Closed-walk bounds for the Kitaev model on a modulated square-octagon lattice, K = (1, 2, 3)

Spins 1/2, with their three Pauli matrices Γ, sit on an infinite square-octagon lattice with a periodic pattern of couplings. Its 2D cell has four sites (A1, A2, B1, B2), and A2(0,−1) is A2 shifted by (0,−1) cells. Each cell's six bonds form three symmetry classes:
class 1, K₁ = 1: A1–A2(0,−1) (making dimers)
class 2, K₂ = 2: A1–B1, A1–B2, A2–B1, A2–B2 (making squares)
class 3, K₃ = 3: B1–B2(−1,0) (making dimers)
A site uses a different Γ for each of its bonds in H = Σ K ΓᵢΓⱼ. Bound the ground-state energy per site, e, without assuming a flux sector.

Bounds are rounded outwards (lower ones down, upper ones up), and any percentage after “over” down. Gaps come from the printed bounds.

Kitaev's mapping turns H into free Majorana fermions with conserved bond signs uᵢⱼ = −uⱼᵢ = ±1. For the best signs, e = −⟨|ε|⟩/2, averaged over the eigenvalues ε of Mᵢⱼ = iKuᵢⱼ. Row sums show |ε| ≤ 7. The moments μₙ = ⟨εⁿ⟩ count closed walks, and odd loops cancel against their reverses. Let w₁, w₂ be the mean product of iu around these loops, from −1 (π flux) to 1:
w₁: A1–B1–A2–B2, one square a cell
w₂: A1–B2–B1(1,0)–A1(1,0)–A2(1,−1)–B1(1,−1)–B2(0,−1)–A2(0,−1), one octagon a cell
With ΣK² = 9 at A1 and 17 at B1,
  μ₂ = 13
  μ₄ = 297 + 32w₁
  μ₆ = 7669 + 1728w₁
  μ₈ = 209617 + 73344w₁ + 576w₂

Cauchy–Schwarz gives e ≥ −√μ₂/2 ≥ −1.8028. An even polynomial that touches t = |ε| from above at 2 and 5 uses more:
  5900 + 2211t² − 68t⁴ + t⁶ − 6860t = (t − 2)²(t − 5)²(59 + 14t + t²) ≥ 0.
Averaging gives 6860⟨|ε|⟩ ≤ 22116 − 448w₁, which is at most 22564, at w₁ = −1. So e ≥ −5641/3430 > −1.6447.

For a trial sector, take u = 1 along each bond as listed, but −1 on A1–B1, repeated in every cell. Then w₁ = −1 and w₂ = −1, and this sector has μ₄ = 265 and μ₆ = 5941. Hölder's inequality gives e ≤ −√(μ₂³/μ₄)/2 ≤ −1.4396, and polynomials under |ε| of degree 8, 12, 16, 20 and 60 give −1.6069, −1.6248, −1.6324, −1.6340 and −1.6352. An uncertified band sum is −1.6353.

Any even polynomial above |ε| on [0, 7] bounds e from below once every loop is given its worst flux. A linear program picks one of each degree, and Sturm's theorem checks it. The last two columns describe the uncertified optimum, and like the gap they use the loop relations.
degree | loop types | e ≥ | with loop relations | relative gap to −1.6352 | touches at t | w₁, w₂
2 | 0 | −1.8028 | −1.8028 | 10% | 3.6 | –
4 | 1 | −1.7379 | −1.7379 | 6.3% | 3.2, 7.0 | −1
6 | 1 | −1.6411 | −1.6411 | 0.36% | 1.8, 4.8 | −1
8 | 2 | −1.6400 | −1.6400 | 0.29% | 1.8, 4.8, 7.0 | −1, −1
10 | 5 | −1.6377 | −1.6377 | 0.15% | 1.7, 3.6, 4.8 | −1, −1
12 | 8 | −1.6373 | −1.6373 | 0.13% | 1.7, 3.3, 4.8, 7.0 | −1, −1
14 | 16 | −1.6368 | −1.6357 | 0.031% | 1.5, 2.3, 4.7, 5.0 | −1.00, −1.00
16 | 35 | −1.6368 | −1.6356 | 0.024% | 1.4, 2.1, 4.6, 4.9, 7.0 | −1, −1
18 | 77 | −1.6368 | −1.6355 | 0.018% | 1.4, 2.1, 4.4, 4.7, 4.8, 5.0 | −1, −1
20 | 164 | −1.6368 | −1.6355 | 0.018% | 1.4, 2.1, 3.9, 4.7, 4.9 | −1, −1
The 15388 loop relations at degree 20 are among the linear inequalities that follow when two loops' signs fix that of a third.

The best lower bound is the table's entry for degree 18 with loop relations, from a separate polynomial that isn't printed. So −1.6355 ≤ e ≤ −1.6352. At degree 20 with the loop relations, w₁ ≥ −0.99 would force e ≥ −1.6349, so over 99% of those squares have π flux; and w₂ ≥ −0.93 would force e ≥ −1.6351, so over 96% of those octagons have π flux.